Pairing of 9 active protons in orbits of a spherical Nilsson potential: quasi-spin bounds

Above a frozen core, the model keeps four levels (0p1/2, 0d5/2, 0d3/2, 1s1/2) at ε = 0, 5.8, 8.2, 8.4 MeV, with room for 1, 3, 2, 1 time-reversed pairs. Of the 9 protons, one in 0d3/2 stays unpaired (seniority 1), and its fixed energy 8.2 is left out. With p_j pairs in level j, and S₊ = Σ S_j₊ creating a pair in any state,
H = 11.6 p₂ + 16.4 p₃ + 16.8 p₄ − G S₊S₋, G = 8 MeV.
Bound the lowest energy E in this sector.

Bounds are rounded outwards (lower ones down, upper ones up), and the terms that go into them to the safe side. Gaps come from the printed numbers, unless stated otherwise.

Blocking leaves Ω = 1, 3, 1, 1 places for 4 pairs. The levels are quasi-spins 1/2, 3/2, 1/2, 1/2, with S_j₊S_j₋ = p_j(Ω_j − p_j + 1). The Fermi sea p = (1, 3, 0, 0) gives E ≤ 34.8 − 8·(1·1 + 3·1) = 2.8. The total quasi-spin is ≤ 3, so its Casimir gives S₊S₋ ≤ 4·3 = 12 and E ≥ 34.8 − 8·12 = −61.2. The state φ that attains 12 fills each level to 2/3, and has energy (2/3)·68 − 96 ≤ −50.6.

Cauchy–Schwarz. Here the hole ordering S₊S₋ = S₋S₊ + 2 does better. With weights w = 0.134, 0.496, 0.184, 0.186 of sum 1, S₋S₊ ≤ Σ S_j₋S_j₊/w_j, so H ≥ Σ f_j(p_j) − 16 with convex f_j:
f₁ = −(8/0.134)(p + 1)(1 − p), increments 59.7
f₂ = 11.6 p − (8/0.496)(p + 1)(3 − p), increments −4.5, 27.7, 60.0
f₃ = 16.4 p − (8/0.184)(p + 1)(1 − p), increments 59.9
f₄ = 16.8 p − (8/0.186)(p + 1)(1 − p), increments 59.8
The 4 smallest increments end at 59.8 (next: 59.9) and give p = (1, 2, 0, 1), so E ≥ 0 − 25.19 − 43.48 + 16.8 − 16 ≥ −67.9.

Pair vibrations (RPA). Close the lowest two levels, with four pairs and energy 34.8. Let b = S_j₋/√Ω_j above and S_j₊/√Ω_j below. Then b†b is at most the number of excitations and [b, b†] ≤ 1, so Bogoliubov's sum of squares for true bosons, if stable, still bounds H from below. Give the bosons the coupling 0.45, and bound the other 7.55 of G by the Casimir. The modes solve
1/z + 3/(z − 11.6) + 1/(16.4 − z) + 1/(16.8 − z) = 1/0.45.
At z = 13.65 the left side is at most 0.074 + 1.464 + 0.364 + 0.318 < 1/0.45, so this chemical potential is stable, and the roots below that are ≤ 0.43 and 13.65. Their shifts from the closed levels give the zero-point energy, so E ≥ 34.8 − (0.43 − 0) − (13.65 − 11.6) − 7.55·12 ≥ −58.3.

Schur complement. The state φ draws 4 of 6 places without replacement, so its energy variance is (4·2/5)·[954.88/6 − (68/6)²] ≤ 49.124. Orthogonal to φ the quasi-spin is ≤ 2, so S₊S₋ ≤ 3·2 and H ≥ 34.8 − 8·6 = −13.2. With φ's energy rounded down, the lower root of (−50.667 − E)(−13.2 − E) = 49.124 gives E ≥ −51.936.

Barta. No off-diagonal element of H is positive, so E is at least the least local energy Hψ/ψ of any ψ > 0. With the amplitude Π x_j^p_j on each placement of the 4 pairs, Hψ/ψ = Σ 2ε_j p_j − G[4 + (Σ p_j/x_j)(Σ (Ω_j − p_j) x_j)]. For x = 1, 0.801, 0.72, 0.716, the five lowest of the 7 fillings p and the highest are
(1, 1, 1, 1): 44.8 − 8·(4 + 5.03398·1.602) ≥ −51.716
(1, 3, 0, 0): 34.8 − 8·(4 + 4.74532·1.436) ≥ −51.715
(0, 2, 1, 1): 56.4 − 8·(4 + 5.28242·1.801) ≥ −51.710
(1, 2, 1, 0): 39.6 − 8·(4 + 4.88577·1.517) ≥ −51.694
(1, 2, 0, 1): 40 − 8·(4 + 4.89353·1.521) ≥ −51.545
(0, 3, 0, 1): 51.6 − 8·(4 + 5.14197·1.72) ≥ −51.154
So E ≥ −51.716.

The projected BCS state (S₁₊ + 0.8 S₂₊ + 0.72 S₃₊ + 0.71 S₄₊)⁴|blocked⟩/4! has a squared norm of about 2.61, the t⁴ coefficient of (1 + t) (1 + 0.64 t)³ (1 + 0.5184 t) (1 + 0.5041 t). It has ⟨p⟩ ≈ 0.774, 2.01, 0.612, 0.603 and, from unrounded values, Σ 2ε_j⟨p_j⟩ ≤ 43.4918 and ⟨S₊S₋⟩ ≥ 11.88858, so E ≤ 43.4918 − 8·11.88858 ≤ −51.616. Barta's least and greatest local energies Hψ/ψ for a converged ψ > 0 (7 components, 10 ms) give −51.618 ≤ E ≤ −51.617, with ⟨p⟩ ≈ 0.774, 2.01, 0.612, 0.607. That upper bound is a gain of 54.417 MeV on the sea, of which this projected state misses 0.0018%.

The column G = 8 gives the gap from each lower bound above to −51.617, as a share of that gain. The other two use their own gains, and retuned, unrounded bounds.
method | G = 2 | G = 8 | G = 32 | time
Casimir | 89% | 18% | 4.2% | <1 ms
Cauchy–Schwarz | 52% | 30% | 26% | 40 ms
bosons | 52% | 12% | 3.0% | 70 ms
Schur | 39% | 0.59% | 0.0076% | <1 ms
Barta | 4.0% | 0.18% | 0.010% | 8 ms